The order of the 1s 2ℓ levels of charges −1, −1, +10 with masses 1, 1, ∞ in a plane

Particles 1, 2 and 3 have charges −1, −1, +10 and masses 1, 1, ∞, and move in a continuous plane, with 1/r potentials. The first two are identical, with spin ½. With ħ = 1,
H = p₁²/2 + p₂²/2 − 10/r₁ − 10/r₂ + 1/r₁₂,
where r₁ and r₂ are measured from particle 3.
Without the repulsion, the lowest ³S, the second ¹S, the lowest ³P and the lowest ¹P levels coincide, in the shell 1s 2ℓ. Here S means angular momentum 0 with even parity under reflection, and P angular momentum 1. The superscripts 1 and 3 mean symmetry and antisymmetry in the positions of 1 and 2. In all these sectors the continuum starts at E∞ = −200, the 1s energy of the pair (1, 3). Prove in which order the levels lie, by enclosing their binding energies B = E∞ − E.

Bounds and intervals are rounded outwards (lower ends down, upper ends up). So are the percentages, which come from the printed intervals.

First-order perturbation theory, which proves no order, starts from B = 22.22 and raises the energies by these amounts:
level | direct repulsion | exchange | B
³S | 3.91 | −0.41 | 18.72
¹S | 3.91 | 0.41 | 17.90
³P | 4.61 | −0.35 | 17.96
¹P | 4.61 | 0.35 | 17.26
It suggests the energy order ³S < ³P < ¹S < ¹P.

A proof needs an upper bound on one level to fall below a lower bound on another. Bazley's projection replaces 1/r₁₂ by the inverse of the matrix of r₁₂ on j hydrogenic states, which by Cauchy–Schwarz lowers every level. It bounds B for each level and for the next one of its sector:
level | j | B ≤ | next level's B ≤ | exponents of r₁, r₂ in its trial function
³S | 5 | 19.27 | 6.90 | (20, 7.8) (23, 23)
¹S | 7 | 19.19 | 6.90 | (20, 10) (39, 39)
³P | 5 | 18.79 | 6.80 | (20, 10) (23, 23)
¹P | 5 | 18.69 | 6.80 | (20, 10) (23, 23)

With ρ the bound on the next level, Temple's inequality E ≥ ⟨H⟩ − σ²/(ρ − ⟨H⟩) turns a function of small variance σ² into a lower bound, and Lehmann's method picks the best one. Rayleigh–Ritz gives the upper bound. The functions are those exponentials times angular factors and polynomials of degree up to Ω in r₁, r₂, r₁₂, with exact cusps. Some exponents were tuned beforehand with dozens of terms, which the times leave out. Brackets give the best interval for B so far, Bazley's bound included. A level is refined, up to Ω = 11 or 380 terms, only while its interval overlaps another's, and otherwise keeps its last one.
Ω = 2 (up to 5 terms, 0.04 s): ³S [18.33, 19.27], ¹S [9.21, 19.19], ³P [17.88, 18.79], ¹P [17.26, 18.69]. Nothing new is decided.
Ω = 3 (up to 15 terms, 0.1 s): ³S [18.825, 18.846], ¹S [17.93, 19.19], ³P [18.12, 18.25], ¹P [17.61, 17.77]. In energy, this puts ³S below ³P and ¹P; ¹S below ¹P; ³P below ¹P.
Ω = 4 (up to 37 terms, 0.2 s): ³S [18.82708, 18.82770], ¹S [18.13, 18.25], ³P [18.1347, 18.1418]. In energy, this puts ³S below ¹S.
Ω = 5 (up to 73 terms, 0.5 s): ¹S [18.1484, 18.1576], ³P [18.13530, 18.13569]. In energy, this puts ¹S below ³P.

So the energies obey ³S < ¹S < ³P < ¹P. Between neighbours whose order is proved, B falls by 3.5 to 3.7% from ³S to ¹S, 0.070 to 0.13% from ¹S to ³P and 2.0 to 2.9% from ³P to ¹P. First order misplaces ³P below ¹S. Upper bounds on the energies alone would have put, for example, ³P below ¹S at Ω = 4.